Frustrating spins 1/2 on a polyhedron of 4 triangles, 2 quadrilaterals and 3 hexagons

All 12 sites have spin s = 1/2. H = Σ J Sᵢ·Sⱼ over 19 bonds:
J = 4 on 1–2, 1–5, 2–3, 3–5, 4–12, 6–7, 8–9, 9–10
J = 3 on 1–6, 2–9, 3–4, 7–8, 7–11, 10–12, 11–12
J = x on 4–5, 5–6, 8–11, 10–11
As x rises from 0, bound the first point x* at which the ground state's total spin changes.

Bounds are rounded outwards (lower ones down, upper ones up), and the intercepts and slopes of the states' lines are rounded up. Percentages come from the printed bounds.

Write H = A + xB. For x ≤ 0, Lieb–Mattis applies to the sublattices {1,3,7,9,12} and {2,4,5,6,8,10,11}, of spins 5×1/2 = 5/2 and 7×1/2 = 7/2, so S = 1. Let E be the lowest energy with S = 1, and F that of the other 6 sectors. Certified diagonalization (<0.1 s) gives, at x = 0:
S | multiplets | energy ≥ | slope ⟨B⟩ ≤
0 | 132 | −19.089 | −0.638
1 | 297 | −21.072 | 0.729
2 | 275 | −17.310 | 0.781
3 | 154 | −11.650 | 0.865
4 | 54 | −4.584 | 0.949
The 2 sectors left out have energy ≥ 3.503.

Split B into solvable pieces, with S(…) summing spins:
  S₅·S(4,6) ≥ −(1/2)×(1 + 1) = −1
  S₁₁·S(8,10) ≥ −(1/2)×(1 + 1) = −1
So B ≥ −1 − 1 = −2. By Weyl, F ≥ −19.089 − 2x while E's state at x = 0 gives E ≤ −21.071 + 0.729x, so x* ≥ 1.982/2.729 ≥ 0.726.

E and F are concave, so they lie above their chords and below their states' lines ⟨A⟩ + x⟨B⟩. The spin holds while one of E's lines is under F's chords, and has changed once one of F's lines is under E's chords. A coarse scan first finds the spin changed at x = 1.5, so start there.
x = 1.5: E ≥ −20.1 with line −20.909 + 0.54x, and F ≥ −20.256 (S = 0) with line −18.958 − 0.864x.
  −20.909 + 0.54x minus F's chord is −1.82 at 0 and 0.157 at 1.5, so x* ≥ 1.5×1.82/1.977 ≥ 1.380.
  −18.958 − 0.864x minus E's chord is 2.114 at 0 and −0.154 at 1.5, so x* ≤ 1.5×2.114/2.268 ≤ 1.399.
x = 1.39: E ≥ −20.1599 with line −20.9388 + 0.5605x, and F ≥ −20.1607 (S = 0) with line −18.9745 − 0.8533x.
  −20.9388 + 0.5605x minus F's chord is −1.8498 at 0 and 0.000995 at 1.39, so x* ≥ 1.39×1.8498/1.850795 ≥ 1.3892.
  −18.9745 − 0.8533x minus E's chord is 2.0975 at 0 and −0.000687 at 1.39, so x* ≤ 1.39×2.0975/2.098187 ≤ 1.3896.

So 1.3892 ≤ x* ≤ 1.3896. The width is 0.029% of the lower end, and Weyl's bound reached 52% of that end. To first order in x, S = 0 would cross at (−19.089 + 21.072)/(0.729 + 0.638) ≈ 1.45. Classical spins start to cant near 1.56. Further diagonalization finds a ground state with S = 0 at x = 1.4, 1.5, 3, 4.5, 6 and 9; S = 1 at x = 15 and 30.